Twelve impenetrable particles of unequal masses

Point particles of masses 2, 4, 4, 6, 4, 1, 2, 6, 1, 1, 6 and 6 keep that order in a hard box of length 1. H = −Σ(1/mᵢ)∂ᵢ², and ψ vanishes at every contact, so this is a billiard in a 12-simplex. Bound its ground energy E, in units of π².

Bounds are rounded outwards (lower ones down, upper ones up). Percentages come from the printed bounds.

Equal masses m are free fermions with E = 650/m, and adding mass lowers E, so 325/3 ≤ E ≤ 650.

Let s₀, …, s₁₂ be the gaps. Their product φ is positive, and its local energy Hφ/φ, whose minimum is a lower bound (Barta), is 1/(s₀s₁) + 1/(2s₁s₂) + 1/(2s₂s₃) + 1/(3s₃s₄) + 1/(2s₄s₅) + 2/(s₅s₆) + 1/(s₆s₇) + 1/(3s₇s₈) + 2/(s₈s₉) + 2/(s₉s₁₀) + 1/(3s₁₀s₁₁) + 1/(3s₁₁s₁₂). Apply AM–GM with the weights (8, 4, 5, 4, 4, 8, 6, 3, 8, 8, 3, 5)/66. The resulting monomial is least at s = (8, 12, 9, 9, 8, 12, 14, 9, 11, 16, 11, 8, 5)/132, so π²E ≥ 8×66³/(5⁵·8⁴⁸·9²⁷·11²²·12³⁰·14¹⁴·16³²·18⁶·20⁵·24⁴·30⁵)^(1/66), or E ≥ 156.4.

Dropping the kinetic energy of every (k + 1)-th particle turns it into a wall that may stand anywhere. A block between walls costs e/length², and by Hölder the blocks together cost at least (Σ∛e)³. Unequal blocks are triangles and tetrahedra, certified by finite elements. Their e and all cube roots are rounded down.

k | frozen particles | blocks' masses and e | cost
1 | 1, 3, 5, 7, 9, 11 | (4) 1/4; (6) 1/6; (1) 1; (6) 1/6; (1) 1; (6) 1/6 | (0.629 + 0.550 + 1 + 0.550 + 1 + 0.550)³ ≥ 78.34
1 | 2, 4, 6, 8, 10, 12 | (2) 1/2; (4) 1/4; (4) 1/4; (2) 1/2; (1) 1; (6) 1/6 | (0.793 + 0.629 + 0.629 + 0.793 + 1 + 0.550)³ ≥ 84.83
2 | 1, 4, 7, 10 | (4, 4) 5/4; (4, 1) 2.812; (6, 1) 2.475; (6, 6) 5/6 | (1.077 + 1.411 + 1.352 + 0.941)³ ≥ 109.2
2 | 2, 5, 8, 11 | (2) 1/2; (4, 6) 1.031; (1, 2) 3.643; (1, 1) 5; (6) 1/6 | (0.793 + 1.010 + 1.538 + 1.709 + 0.550)³ ≥ 175.6
2 | 3, 6, 9, 12 | (2, 4) 1.821; (6, 4) 1.031; (2, 6) 1.555; (1, 6) 2.475 | (1.221 + 1.010 + 1.158 + 1.352)³ ≥ 106.5
3 | 1, 5, 9 | (4, 4, 6) 3.062; (1, 2, 6) 6.832; (1, 6, 6) 5.220 | (1.452 + 1.897 + 1.734)³ ≥ 131.3
3 | 2, 6, 10 | (2) 1/2; (4, 6, 4) 3.132; (2, 6, 1) 7.398; (6, 6) 5/6 | (0.793 + 1.463 + 1.948 + 0.941)³ ≥ 136.1
3 | 3, 7, 11 | (2, 4) 1.821; (6, 4, 1) 5.678; (6, 1, 1) 8.718; (6) 1/6 | (1.221 + 1.784 + 2.058 + 0.550)³ ≥ 176.8
3 | 4, 8, 12 | (2, 4, 4) 4.581; (4, 1, 2) 7.369; (1, 1, 6) 8.718 | (1.660 + 1.945 + 2.058)³ ≥ 181.6

Each particle moves in k of its k + 1 rows, so E ≥ 78.34 + 84.83 ≥ 163.1, E ≥ (109.2 + 175.6 + 106.5)/2 ≥ 195.6 and E ≥ (131.3 + 136.1 + 176.8 + 181.6)/3 ≥ 208.6. From above, try Πsᵃ, with a power a for each gap.

gap | adjacent Σ1/m | a | Σ(1/m)/(2a − 1) | mean s
s₀ | 1/2 | 5/4 | 1/3 | 3.5/52 = 0.067
s₁ | 1/2 + 1/4 = 3/4 | 3/2 | 3/8 | 4/52 = 0.077
s₂ | 1/4 + 1/4 = 1/2 | 5/4 | 1/3 | 3.5/52 = 0.067
s₃ | 1/4 + 1/6 = 5/12 | 5/4 | 5/18 | 3.5/52 = 0.067
s₄ | 1/6 + 1/4 = 5/12 | 5/4 | 5/18 | 3.5/52 = 0.067
s₅ | 1/4 + 1 = 5/4 | 7/4 | 1/2 | 4.5/52 = 0.087
s₆ | 1 + 1/2 = 3/2 | 2 | 1/2 | 5/52 = 0.096
s₇ | 1/2 + 1/6 = 2/3 | 3/2 | 1/3 | 4/52 = 0.077
s₈ | 1/6 + 1 = 7/6 | 7/4 | 7/15 | 4.5/52 = 0.087
s₉ | 1 + 1 = 2 | 2 | 2/3 | 5/52 = 0.096
s₁₀ | 1 + 1/6 = 7/6 | 7/4 | 7/15 | 4.5/52 = 0.087
s₁₁ | 1/6 + 1/6 = 1/3 | 5/4 | 2/9 | 3.5/52 = 0.067
s₁₂ | 1/6 | 1 | 1/6 | 3/52 = 0.058

With Σ(2a + 1) = 52 and the fourth column's sum, Dirichlet's integral gives π²E ≤ 51×50×(1771/360)/4. A polynomial factor improves on it:

degree | terms | E ≤ | excess over 208.6 | time
0 | 1 | 317.8 | 52% | 6 ms
1 | 13 | 311.3 | 49% | 6 ms
2 | 91 | 288.7 | 38% | 20 ms
3 | 455 | 280.9 | 35% | 0.4 s

So 208.6 ≤ E ≤ 280.9, where the lower bound is that of k = 3. The last trial state has the mean gaps (0.067, 0.077, 0.067, 0.064, 0.064, 0.091, 0.098, 0.075, 0.091, 0.107, 0.090, 0.060, 0.049).